Ground-state phase diagram of the 4-state Potts model on the Shastry–Sutherland lattice

The infinite Shastry–Sutherland lattice has sites (1,−2), (−2,−1), (2,1), (−1,2), repeated with periods (6,0) and (0,6), with metric R² = x² + y². Each site has one of 4 colours s, and H = Σ J δ(sᵢ, sⱼ), counting each pair once, with couplings labelled by symmetry class.

class | R² | example | pairs per site
1 | 8 | (4,−1) to (2,1) | 1/2
2 | 10 | (2,1) to (−1,2) | 2
5 | 34 | (1,−2) to (−4,1) | 2

Bound the ground-state energy per site, E₀, for all real J₁, J₂ and J₅.

With spatial averages P = ⟨δ(sᵢ, sⱼ)⟩, the energy per site is E = (1/2)J₁P₁ + 2J₂P₂ + 2J₅P₅. An inequality that holds in every state of a small cluster can be averaged over all the cluster's symmetry images. That makes it a linear constraint on these moments in any configuration, periodic or not. Below, a, b, c, … are the values on a cluster's sites, in order, and brackets give the classes of their pairs.

On the triangle a (4,−1), b (2,1), c (−1,2) [ab in class 1; bc in 2; ac in 5], weights 1, −1, 1 give ⟨Σ N²⟩ = 3 − 2P₁ − 2P₂ + 2P₅ ≥ 1, or L₁ = 1 − P₁ − P₂ + P₅ ≥ 0. Here N is the total weight of the sites of one colour, and 4 integers with a given sum have the least Σ N² when as equal as possible.
On the sites of L₁, weights −1, 1, 1 give ⟨Σ N²⟩ = 3 − 2P₁ + 2P₂ − 2P₅ ≥ 1, or L₂ = 1 − P₁ + P₂ − P₅ ≥ 0.
On the triangle a (2,1), b (−1,2), c (1,4) [bc in 1; ab, ac in 2], weights −1, 1, 1 give ⟨Σ N²⟩ = 3 + 2P₁ − 4P₂ ≥ 1, or L₃ = 1 + P₁ − 2P₂ ≥ 0.
On (4,−1), (−1,2), (1,4) [bc in 1; ab, ac in 5], weights −1, 1, 1 give ⟨Σ N²⟩ = 3 + 2P₁ − 4P₅ ≥ 1, or L₄ = 1 + P₁ − 2P₅ ≥ 0.
On a (4,−1), b (2,1), c (−1,2), d (1,4) [ab, cd in 1; bc, bd in 2; ac, ad in 5], weights 1, −1, 1, 1 give ⟨Σ N²⟩ = 4 − 4P₂ + 4P₅ ≥ 1+1, or L₅ = 1 − 2P₂ + 2P₅ ≥ 0.
On the sites of L₅, weights −1, 1, 1, 1 give ⟨Σ N²⟩ = 4 + 4P₂ − 4P₅ ≥ 1+1, or L₆ = 1 + 2P₂ − 2P₅ ≥ 0.

These, with the obvious P₁ ≥ 0, P₂ ≥ 0 and P₅ ≥ 0, enclose a polytope with 10 vertices. As E is linear, its least value at a vertex bounds E₀ from below.

vertex | k with Lₖ = 0 | P₁ | P₂ | P₅ | E
I | 1, 2, 3, 4 | 1 | 1 | 1 | (J₁ + 4J₂ + 4J₅)/2
II | 1, 2 | 1 | 0 | 0 | J₁/2
III | 3, 4 | 0 | 1/2 | 1/2 | J₂ + J₅
IV | – | 0 | 0 | 0 | 0
V | 1, 3, 5 | 1/2 | 3/4 | 1/4 | (J₁ + 6J₂ + 2J₅)/4
VI | 2, 4, 6 | 1/2 | 1/4 | 3/4 | (J₁ + 2J₂ + 6J₅)/4
VII | 3, 5 | 0 | 1/2 | 0 | J₂
VIII | 4, 6 | 0 | 0 | 1/2 | J₅
IX | 1, 5 | 1/2 | 1/2 | 0 | (J₁ + 4J₂)/4
X | 2, 6 | 1/2 | 0 | 1/2 | (J₁ + 4J₅)/4

Periodic structures realize these:
I: colour 1 everywhere.
II: colour 1 where x ≡ 1 mod 2; otherwise colour 2 (4-site cell).
III: colour 1 where x ≡ 1 mod 3; otherwise colour 2 (4-site cell).
IV: colour 1 where x ≡ 2 mod 6; colour 2 for 1; colour 3 for 4; otherwise colour 4 (4-site cell).
V: colour 1 where y ≡ 1, 2, 10, 11 mod 12; otherwise colour 2 (8-site cell).
VI: colour 1 where y ≡ 1, 5, 8, 10 mod 12; otherwise colour 2 (8-site cell).
VII: colour 1 where y ≡ 4, 5 mod 12; colour 2 for 1, 2; colour 3 for 10, 11; otherwise colour 4 (8-site cell).
VIII: colour 1 where y ≡ 1, 8 mod 12; colour 2 for 4, 11; colour 3 for 2, 7; otherwise colour 4 (8-site cell).
IX: colour 1 where x − y ≡ 0, 4, 5 mod 9; colour 2 for 3, 7, 8; otherwise colour 3 (12-site cell).
X: colour 1 where x − y ≡ 0, 1, 8 mod 9; colour 2 for 2, 3, 4; otherwise colour 3 (12-site cell).

As all 10 are realized, the bound is always exact. A realized vertex is a ground state wherever no adjacent vertex (in brackets) is lower, for example:
IV: J₁ ≥ 0 (II), J₂ ≥ 0 (VII), J₅ ≥ 0 (VIII).
V: J₁ + 2J₂ + 6J₅ ≥ 0 (I), J₁ + 2J₂ + 2J₅ ≤ 0 (VII), J₂ + J₅ ≤ 0 (IX).
VI: J₁ + 6J₂ + 2J₅ ≥ 0 (I), J₁ + 2J₂ + 2J₅ ≤ 0 (VIII), J₂ + J₅ ≤ 0 (X).
VII: J₅ ≥ 0 (III), J₂ ≤ 0 (IV), J₁ + 2J₂ + 2J₅ ≥ 0 (V), J₁ ≥ 0 (IX).
VIII: J₂ ≥ 0 (III), J₅ ≤ 0 (IV), J₁ + 2J₂ + 2J₅ ≥ 0 (VI), J₁ ≥ 0 (X).
IX: J₁ ≥ 4J₂ (II), J₂ + J₅ ≥ 0 (V), J₁ ≤ 0 (VII).
X: J₁ ≥ 4J₅ (II), J₂ + J₅ ≥ 0 (VI), J₁ ≤ 0 (VIII).

The last table starts from the box in which each moment has its own range, and admits the Lₖ by cluster size. It counts the region's vertices and those that a structure realizes. The searches whose results were kept took 0.01 s, with candidate clusters and inequalities already listed.

inequalities | vertices | realized | relative volume
none | 8 | 3 | 2.82
up to 3 sites | 8 | 6 | 1.02
up to 4 sites | 10 | 10 | 1.00